A one-dimensional cluster ABCD with contact forces

The real line holds one particle A of mass 1, one particle B of mass 3, one particle C of mass 2 and a fixed centre D. H = Σpᵢ²/2mᵢ + Σgᵢⱼδ(xᵢ − xⱼ) over six pairs (ħ = 1), where g(AB) = 2, g(AC) = −1, g(AD) = 1, g(BC) = −1, g(BD) = −1 and g(CD) = −1. Is ABCD stable, and where is the bottom E of its spectrum?

Decimal bounds are rounded outwards (lower ones down, upper ones up). Percentages come from the printed bounds.

A pair of reduced mass μ has the cusp exp(−κ|x|), with κ = −μg: κ(AB) = −2 × 3/4 = −3/2, κ(AC) = 1 × 2/3 = 2/3, κ(AD) = −1 × 1 = −1, κ(BC) = 1 × 6/5 = 6/5, κ(BD) = 1 × 3 = 3 and κ(CD) = 1 × 2 = 2. So AC is bound at −½ × 2/3 × 1 = −1/3, BC is bound at −½ × 6/5 × 1 = −3/5, BD is bound at −½ × 3 × 1 = −3/2 and CD is bound at −½ × 2 × 1 = −1.

Share each particle's kinetic energy equally among its attractive pairs (one for A, two for B, three for C), which then have reduced masses μ(AC) = 6/7, μ(BC) = 3, μ(BD) = 6 and μ(CD) = 6. Dropping the AB and AD repulsion leaves E ≥ −Σμg²/2 = −111/14 ≥ −7.9286.

Barta: E is at least the least Hψ/ψ of any positive ψ. The product ψ of the six cusps cancels every δ, and decays in each gap at the rate a = Σκ of the pairs spanning it. With vᵢ = −∂ᵢ ln ψ/mᵢ, the twelve orderings up to reflection have
ordering | a | v | Hψ/ψ = −Σ½mv²
ABCD | −11/6, 58/15, 4 | 11/6, −19/10, −1/15, 0 | −71/10
ABDC | −11/6, 58/15, 58/15 | 11/6, −19/10, 0, 29/15 | −65/6
ACBD | −11/6, 7/10, 4 | 11/6, −19/15, −11/10, 0 | −51/10
ACDB | −11/6, 7/10, 27/10 | 11/6, −19/15, 0, 9/10 | −9/2
ADBC | −11/6, 25/6, 58/15 | 11/6, 0, 1/10, 29/15 | −163/30
ADCB | −11/6, 25/6, 27/10 | 11/6, 0, 11/15, 9/10 | −103/30
BACD | 27/10, 58/15, 4 | −9/10, −7/6, −1/15, 0 | −19/10
BADC | 27/10, 58/15, 58/15 | −9/10, −7/6, 0, 29/15 | −169/30
BCAD | 27/10, 25/6, 4 | −9/10, −11/15, 1/6, 0 | −53/30
BDAC | 27/10, 7/10, 58/15 | −9/10, 0, −19/6, 29/15 | −299/30
CABD | 58/15, 7/10, 4 | −29/15, 19/6, −11/10, 0 | −317/30
CBAD | 58/15, 25/6, 4 | −29/15, −1/10, 1/6, 0 | −113/30
The least value, in ABDC, proves E ≥ −65/6 ≥ −10.8334. The rate between A and BCD is −11/6, so ψ is not normalizable and is no trial state.

The v need not be a gradient. Squaring ∂ᵢ + mᵢvᵢ proves E ≥ −max Σ½mv² whenever the separation speeds of two neighbours, before and after their exchange, add up to at least −2g: −4 for AB, 2 for AC, −2 for AD, 2 for BC, 2 for BD and 2 for CD. The centre D keeps v = 0. The optimum rounds to this, with v reversed and negated in mirror images.
ordering | v | Σ½mv²
ABCD | 0, −1.61, −0.6, 0 | 4.24815
ABDC | 0, −1.23, 0, 1.4 | 4.22935
ACBD | −0.86, −1.74, −0.75, 0 | 4.24115
ACDB | −0.48, −1.34, 0, 1.25 | 4.25455
ADBC | 0, 0, 0.77, 1.83 | 4.23825
ADCB | 0, 0, 0.66, 1.6 | 4.2756
BACD | −0.26, −1.69, −0.72, 0 | 2.04785
BADC | −0.04, −0.66, 0, 1.53 | 2.5611
BCAD | −0.81, −0.13, 1.29, 0 | 1.8331
BDAC | −1.01, 0, −1.91, 0.95 | 4.2567
CABD | −0.96, 1.92, −0.99, 0 | 4.23495
CBAD | −1.17, 0.57, 0.45, 0 | 1.9575
In ABDC, for instance, AB has −1.23 − 0.62 = −1.85 with BADC, BD has 1.23 + 0.77 = 2 with ADBC and DC has 1.4 + 0.6 = 2 with ABCD. Hence E ≥ −4.2756.

For an upper bound, let the rate in a gap depend freely on the two groups that it separates: a = 0.01 for A–BCD, 4.1 for B–ACD, 3.1 for C–ABD, 5.4 for D–ABC, 4.1 for AB–CD, 3.1 for AC–BD and 5.4 for AD–BC.
ordering | probability, rounded to sum to 1 | v | Σ½mv² | contacts Σga
ABCD | 0.1227 | −0.01, −409/300, −0.65, 0 | 3.211 | 0.02 − 4.1 − 5.4 = −9.48
ABDC | 0.2137 | −0.01, −409/300, 0, 1.55 | 5.191 | 0.02 − 4.1 − 3.1 = −7.18
ACBD | 0.1623 | −0.01, −1.545, −23/30, 0 | 3.269 | −0.01 − 3.1 − 5.4 = −8.51
ACDB | 0.2137 | −0.01, −1.545, 0, 41/30 | 5.189 | −0.01 − 3.1 − 4.1 = −7.21
ADBC | 0.1623 | −0.01, 0, 23/30, 1.55 | 3.284 | 0.01 − 5.4 − 3.1 = −8.49
ADCB | 0.1227 | −0.01, 0, 0.65, 41/30 | 3.224 | 0.01 − 5.4 − 4.1 = −9.49
BACD | 0.0003 | −41/30, 0, −0.65, 0 | 3.224 | 8.2 − 4.1 − 5.4 = −1.3
BADC | 0.0005 | −41/30, 0, 0, 1.55 | 5.204 | 8.2 + 4.1 − 3.1 = 9.2
BCAD | 0.0003 | −41/30, −0.65, 0, 0 | 3.224 | −4.1 − 5.4 + 5.4 = −4.1
BDAC | 0.0007 | −41/30, 0, 0, 1.55 | 5.204 | −4.1 + 3.1 − 3.1 = −4.1
CABD | 0.0005 | −1.55, 0, −23/30, 0 | 3.284 | −3.1 + 6.2 − 5.4 = −2.3
CBAD | 0.0003 | −1.55, −23/30, 0, 0 | 3.284 | −3.1 + 10.8 + 5.4 = 13.1
The unrounded entries give E ≤ −4.0765, and sums of 3, 8 and 24 such functions give −4.0855, −4.1111 and −4.1205 (1.1 s).

Against E ≤ −4.1205, relative gaps are 92% for shared kinetic energy, 163% for Barta and 3.0% for the unrounded v, whose bound is −4.2458 (30 ms). Dropping the AB repulsion lowers that to −4.257. Dropping the AD repulsion costs less than 0.002.

The same bound on the fragments gives thresholds of at least −4.1611 for A + BCD, −11/6 for AC + BD, at least −1.5001 for C + ABD, at least −1.2415 for B + ACD, −1 for AB + CD, at least −0.8040 for D + ABC and −3/5 for AD + BC. The upper bound is not below the value for A + BCD, so stability is left open.